Delsarte–Yudin and Cohn–Woo three-point bounds for 29 particles on the sphere S⁴ with the image-screened repulsion 1/r − 1/√(r² + 1.44)

N = 29 classical particles lie on the unit sphere in ℝ⁵, and r is the chord between two. The energy E sums 1/r − 1/√(r² + 1.44) over all 406 pairs, and E₀ is its minimum.

Bounds are rounded outwards (lower ones down, upper ones up). The percentages that pairs and triples leave or close come from the printed bounds.

Write 1/r − 1/√(r² + 1.44) as f(t), with t = x·y = 1 − r²/2. The zonal polynomials of S⁴ are P₁ = t, P₂ = (5t² − 1)/4, P₃ = (7t³ − 3t)/4, P₄ = (21t⁴ − 14t² + 1)/8, P₅ = (33t⁵ − 30t³ + 5t)/8, … By the addition theorem, each structure factor S_k = 1 + (2/29) Σ_pairs P_k(t) is a sum of squares. For h = Σ c_k P_k,
E = 420.5 c₀ − 14.5 h(1) + Σ_pairs (f − h) + 14.5 Σ_(k≥1) c_k S_k,
so E₀ ≥ 420.5 c₀ − 14.5 h(1) if h ≤ f and c₁, c₂, … ≥ 0.

Where should h touch f? The uniform moments are ⟨t^j⟩ = 0, 1/5, 0, 3/35, 0, … If S₁ to S_m vanished, a particle's 28 partners would have Σ t^j = 29⟨t^j⟩ − 1 = −1, 24/5, −1, 52/35, −1, … up to j = m. Rule m, the Gauss or Radau quadrature for these sums, puts w partners at each root t of a polynomial. As f's derivatives are nonnegative, its Hermite interpolant there is an h ≤ f. Each has c_k ≥ 0, and proves E₀ ≥ 14.5 Σ w f. The last column is the rule's own 1 + Σ w P_(m+1)(t), which no real configuration can make negative. All entries are calculated from the unrounded t and w.
m | polynomial | t (w) | f(t) | lower bound | S_(m+1)
1 | 28t + 1 | −1/28 (28) | 0.1612 | 65.4 | −6.0
2 | (t + 1)(135t − 19) | −1 (4.33), 0.141 (23.67) | 0.07125, 0.2001 | 73.16 | −5.7
3 | 115t² + 20t − 19 | −0.503 (12.27), 0.329 (15.73) | 0.1025, 0.2636 | 78.34 | −1.4
4 | (t + 1)(133t² + 2t − 19) | −1 (0.93), −0.386 (13.35), 0.371 (13.71) | 0.07125, 0.1134, 0.2825 | 79.106 | 0.21
At m = 5, 63t³ + 70t² − 7t − 10 has a root outside (−1, 1). Rule 4 has S₆ = 4.2, S₇ = −0.064, S₈ = 0.50, S₉ = 0.13, S₁₀ = 2.3. Imposing S_k ≥ 0 up to k = 18 gives 79.108.

For an explicit h of degree 4, round the nodes to −1, −0.4, −0.4, 0.4, 0.4 (doubled where h is tangent). Calculated unrounded and shown to 5 decimals, f's divided differences are
order 0: 0.07125, 0.11197, 0.11197, 0.29741, 0.29741
order 1: 0.06786, 0.0989, 0.2318, 0.5276
order 2: 0.05172, 0.16613, 0.36974
order 3: 0.08172, 0.25451
order 4: 0.12342
h = 0.07125 + 0.06786(t + 1) + 0.05172(t + 1)(t + 0.4) + 0.08172(t + 1)(t + 0.4)² + 0.12342(t + 1)(t + 0.4)²(t − 0.4)
= 0.16498 + 0.19108t + 0.22844t² + 0.25451t³ + 0.12342t⁴
= 0.22125 + 0.30016 P₁ + 0.24858 P₂ + 0.14544 P₃ + 0.04702 P₄.
Here f − h = (t + 1)(t + 0.4)²(t − 0.4)² f⁽⁵⁾(ξ)/120 ≥ 0, h(1) = 0.962 and E₀ ≥ 79.08.

Could real particles follow rule 4? Call its shells A, B, C. The polynomials ℓ_a = Σ ℓ_ak P_k that are 1 on shell a and 0 on the others are 0.0679 + 0.0179 P₁ + 0.95 P₂, 0.3671 − 1.355 P₁ − 1.722 P₂, 0.5651 + 1.3371 P₁ + 0.772 P₂. Sums of their products would be uniform averages, so a pair in shell c, at t, would carry 29 Σ ℓ_ak ℓ_bk P_k(t)/n_k − ℓ_a(1)δ_bc − ℓ_b(1)δ_ac triangles with the other sides a and b, where n_k = 1, 5, 14 counts harmonics. The table uses the unrounded t and ℓ, and takes each triangle on one of its sides.
ab on c | Gram determinant | count
AA on A | −4 | −0.07
AB on A | −1.92 | 0.184
AC on A | −0.396 | −0.181
BB on A | −0.595 | −0.599
BC on A | −0.0002 | 13.77
CC on A | −0.549 | 0.125
BB on B | 0.439 | 4.827
BC on B | 0.676 | 7.569
CC on B | 0.471 | 5.183
CC on C | 0.69 | 7.657
The count is negative for AA on A, AC on A and BB on A. The count is positive, although a negative determinant forbids the triangle, for AB on A, BC on A and CC on A.

For three distinct particles x, y, z let u = x·y, v = x·z, p = y·z − uv and q = (1 − u²)(1 − v²). The zonal polynomials of the azimuths about x become Q₀ = 1, Q₁ = p, Q₂ = (4p² − q)/3, Q₃ = 2p³ − pq, Q₄ = (16p⁴ − 12p²q + q²)/5, Q₅ = (16p⁵ − 16p³q + 3pq²)/3, … Averaged over triples, M_k[i, j] = 27⟨u^i v^j Q_k⟩ + ⟨u^(i+j) (1 − u²)^k⟩ is positive semidefinite, by the same addition theorem, and the Gram determinant requires q ≥ p². A semidefinite program adds this up to total degree D, and interval arithmetic verifies its bound.
D | moments | nearest shells t (w) with w > 0.06, uncertified | lower bound | seconds
8 | 40 | −1 (0.6), −0.95 (0.5), −0.38 (13.3), 0.37 (13.6) | 79.120 | 0.2
10 | 66 | −1 (0.9), −0.83 (0.2), −0.39 (10.9), −0.31 (2.4), 0.37 (13.6) | 79.139 | 0.7
12 | 101 | …, −0.72 (0.3), −0.39 (10.9), −0.32 (2.3), 0.12 (0.2), 0.37 (13.5) | 79.148 | 1.7
14 | 146 | …, −0.64 (0.4), −0.38 (12.9), −0.18 (0.3), 0.21 (0.2), 0.37 (13.4) | 79.151 | 4.9
16 | 203 | …, −0.41 (10), −0.27 (2.4), 0.04 (1.5), 0.38 (10.1), 0.41 (2.6) | 79.226 | 32

The best of 1000 numerical descents has, numerically, 11 kinds of site, with t from −0.999 to 0.464. Its verified energy gives 79.226 ≤ E₀ ≤ 79.374. Random positions average 99.65, so the correlation energy (the amount that the upper bound saves) is 20.28. Pairs alone leave 1.3% of the correlation energy. Triples close 4.5% of that at D = 8, 11.7% at D = 10, 15.0% at D = 12, 16.2% at D = 14 and 44.4% at D = 16, leaving 0.73%.

At D = 16 the gain over pairs (uncertified) falls to 45% without M₁, 75% without M₂ and 59% without M₃. It stays above 95% without any one of q ≥ p², M₀, M₄ and M₅. These tests don't cover the other constraints. S₁ to S₈ are 0, 0.00057, 0, 0.039, 0.42, 3.7, 0.20, 0.69 in the relaxed optimum (where 0 means under 10⁻⁴) and 3.5×10⁻⁷, 0.0018, 0.011, 0.10, 0.45, 3.5, 0.26, 0.68 in the trial. On the trial, the certificate's slack comes from penalized triangles (39%), M₂ (24%), M₃ (15%), M₇ (8%), M₁ (8%), M₀ (6%) and smaller terms (under 1%). No pair's slack can exceed the gap, so interval bounds on it show that a ground state has every r ≥ 0.37.